A massless particle in a double Gaussian well in two dimensions: local-energy bounds for a nonlocal operator

In the continuum in two dimensions (ħ = c = 1), H = |p| + V(r), where |p| = √(−∇²) and V = −15e^(−r²) − 30e^(−4r²). Bound the lowest level E for m = 0, |m| = 1 and |m| = 3. Gaps are relative to the binding energy.

Bounds are rounded outwards (lower ones down, upper ones up). Gaps come from the printed numbers.

Dividing out r^|m| turns each sector into the radial problem in D = 2 + 2|m| dimensions. The kernel of |p| is negative off the diagonal, so Barta's inequality survives: E ≥ inf L, with L = V + (|p|ψ)/ψ, for any positive ψ. Take ψ = z^h Q(z), with z = a²/(a² + r²), h = (D + 1)/2 and a polynomial Q. Since z^h is the Poisson kernel, |p| acts on it by a derivative in a, and further derivatives give |p|z^(h+j) = z^h Tⱼ(z)/a, with T₀ = 2hz − 1 and Tⱼ₊₁ = Tⱼ + [Tⱼ/2 − (1 − z)(hTⱼ + zTⱼ′)]/(h + j). For each number of terms, a is chosen anew and linear programs choose Q, which is rounded to integers, and interval arithmetic proves each infimum. The tables show L at a few radii, the Ritz upper bound from the same functions, and the gap between the two bounds.

For m = 0, D = 2, and the recursion starts with T₀ = −1 + 3z, T₁ = −1/3 − 2z + 5z², T₂ = −1/5 − 3z/5 − 3z² + 7z³ and T₃ = −1/7 − 12z/35 − 6z²/7 − 4z³ + 9z⁴.
- a = 0.25 and Q = 1 give L = V + (−4 + 12z) ≥ −37.36, tightest at r ≈ 0.12. This ψ has ⟨|p|⟩ = 4 and ⟨V⟩ ≈ −39.217.
- a = 0.3 and Q = 1 + 16z give L = V + (−190 − 870z + 2400z²)/(9Q) ≥ −36.86, tightest at r ≈ 0.16.
- a = 0.4 and Q = 3 − 15z + 28z² give L = V + (−18 + 111z − 795z² + 980z³)/(2Q) ≥ −36.428, tightest at r ≈ 0.16.
- a = 0.4 and Q = 5 − 24z + 42z² − 5z³ give L = V + (−164 + 1383z − 8460z² + 10990z³ − 1575z⁴)/(14Q) ≥ −36.421, tightest at r ≈ 0.13.
- a = 0.5 and Q = 57 − 515z + 2037z² − 3563z³ + 2990z⁴ − 306z⁵ give L ≥ −36.3696, tightest at r ≈ 0.12.
terms | L(0.025) | L(0.08) | L(0.15) | L(0.3) | L(0.8) | lower | upper | gap | lower bound's time
1 | −37.03 | −37.26 | −37.26 | −33.72 | −13.16 | −37.36 | −35.217 | 5.9% | 10 ms
2 | −36.28 | −36.55 | −36.85 | −34.95 | −19.98 | −36.86 | −36.345 | 1.4% | 0.2 s
3 | −36.319 | −36.371 | −36.427 | −36.251 | −19.05 | −36.428 | −36.3600 | 0.19% | 0.3 s
4 | −36.377 | −36.404 | −36.417 | −36.284 | −15.68 | −36.421 | −36.3643 | 0.16% | 0.3 s
6 | −36.3660 | −36.3685 | −36.3689 | −36.3686 | −35.386 | −36.3696 | −36.36550 | 0.011% | 0.4 s
With up to eight terms Ritz reaches −36.36551, which leaves a gap of 0.011% of the binding energy, itself about 36.4.

For |m| = 1, D = 4, and the recursion starts with T₀ = −1 + 5z, T₁ = −1/5 − 2z + 7z², T₂ = −3/35 − 3z/7 − 3z² + 9z³ and T₃ = −1/21 − 4z/21 − 2z²/3 − 4z³ + 11z⁴.
- a = 0.25 and Q = 1 give L = V + (−4 + 20z) ≥ −31.79, tightest at r ≈ 0.20. This ψ has ⟨|p|⟩ = 8 and ⟨V⟩ ≈ −38.3456.
- a = 0.3 and Q = 1 + 6z give L = V + (−22 − 70z + 420z²)/(3Q) ≥ −31.54, tightest at r ≈ 0.21.
- a = 0.4 and Q = 2 − 13z + 29z² give L = V + (−66 + 825z − 6230z² + 9135z³)/(14Q) ≥ −30.96, tightest at r ≈ 0.21.
- a = 0.4 and Q = 12 − 63z + 113z² − 31z³ give L = V + (−799 + 15065z − 79730z² + 119805z³ − 35805z⁴)/(42Q) ≥ −30.879, tightest at r ≈ 0.18.
- a = 0.5 and Q = 259 − 2409z + 9054z² − 16213z³ + 13881z⁴ − 2751z⁵ give L ≥ −30.8246, tightest at r ≈ 0.16 and 0.33.
terms | L(0.04) | L(0.12) | L(0.2) | L(0.5) | L(1.2) | lower | upper | gap | lower bound's time
1 | −29.28 | −30.85 | −31.78 | −22.72 | −6.82 | −31.79 | −30.345 | 4.7% | 10 ms
2 | −29.57 | −30.70 | −31.51 | −24.15 | −9.73 | −31.54 | −30.770 | 2.5% | 0.2 s
3 | −30.51 | −30.77 | −30.95 | −30.69 | −6.29 | −30.96 | −30.816 | 0.47% | 0.2 s
4 | −30.777 | −30.850 | −30.873 | −29.33 | −3.56 | −30.879 | −30.8173 | 0.20% | 0.3 s
6 | −30.8136 | −30.8227 | −30.8233 | −30.683 | −4.61 | −30.8246 | −30.81982 | 0.016% | 0.6 s
With up to eight terms Ritz reaches −30.81985, which leaves a gap of 0.015% of the binding energy, itself about 30.8.

For |m| = 3, D = 8, and the recursion starts with T₀ = −1 + 9z, T₁ = −1/9 − 2z + 11z², T₂ = −1/33 − 3z/11 − 3z² + 13z³ and T₃ = −5/429 − 12z/143 − 6z²/13 − 4z³ + 15z⁴.
- a = 0.3 and Q = 1 give L = V + (−10 + 90z)/3 ≥ −23.12, tightest at r ≈ 0.27. This ψ has ⟨|p|⟩ = 40/3 and ⟨V⟩ ≈ −35.387.
- a = 0.4 and Q = 1 − 7z + 47z² give L = V + (−815 + 5040z − 107910z² + 302445z³)/(198Q) ≥ −22.68, tightest at r ≈ 0.27.
- a = 0.4 and Q = 39 − 275z + 661z² − 309z³ give L = V + (−160060 + 4804740z − 31308750z² + 63249615z³ − 29826225z⁴)/(2574Q) ≥ −22.363, tightest at r ≈ 0 and 0.28.
- a = 0.5 and Q = 2179 − 22191z + 91830z² − 188320z³ + 191497z⁴ − 58802z⁵ give L ≥ −22.32139, tightest at r ≈ 0 and 0.24.
- With two terms the search removed under 15% of the error, so no bound is listed.
terms | L(0.05) | L(0.15) | L(0.3) | L(0.6) | L(1.5) | lower | upper | gap | lower bound's time
1 | −18.81 | −21.42 | −22.97 | −14.91 | −3.76 | −23.12 | −22.053 | 4.8% | 6 ms
3 | −20.70 | −21.80 | −22.63 | −18.60 | −7.49 | −22.68 | −22.307 | 1.7% | 0.2 s
4 | −22.325 | −22.257 | −22.357 | −21.02 | −0.94 | −22.363 | −22.3182 | 0.20% | 0.3 s
6 | −22.32025 | −22.31910 | −22.32065 | −22.31575 | 0.24 | −22.32139 | −22.31976 | 0.0073% | 0.6 s
With up to eight terms Ritz reaches −22.31979, which leaves a gap of 0.0072% of the binding energy, itself about 22.3.

The step from m = 0 to |m| = 1 is between 5.5409 and 5.5498.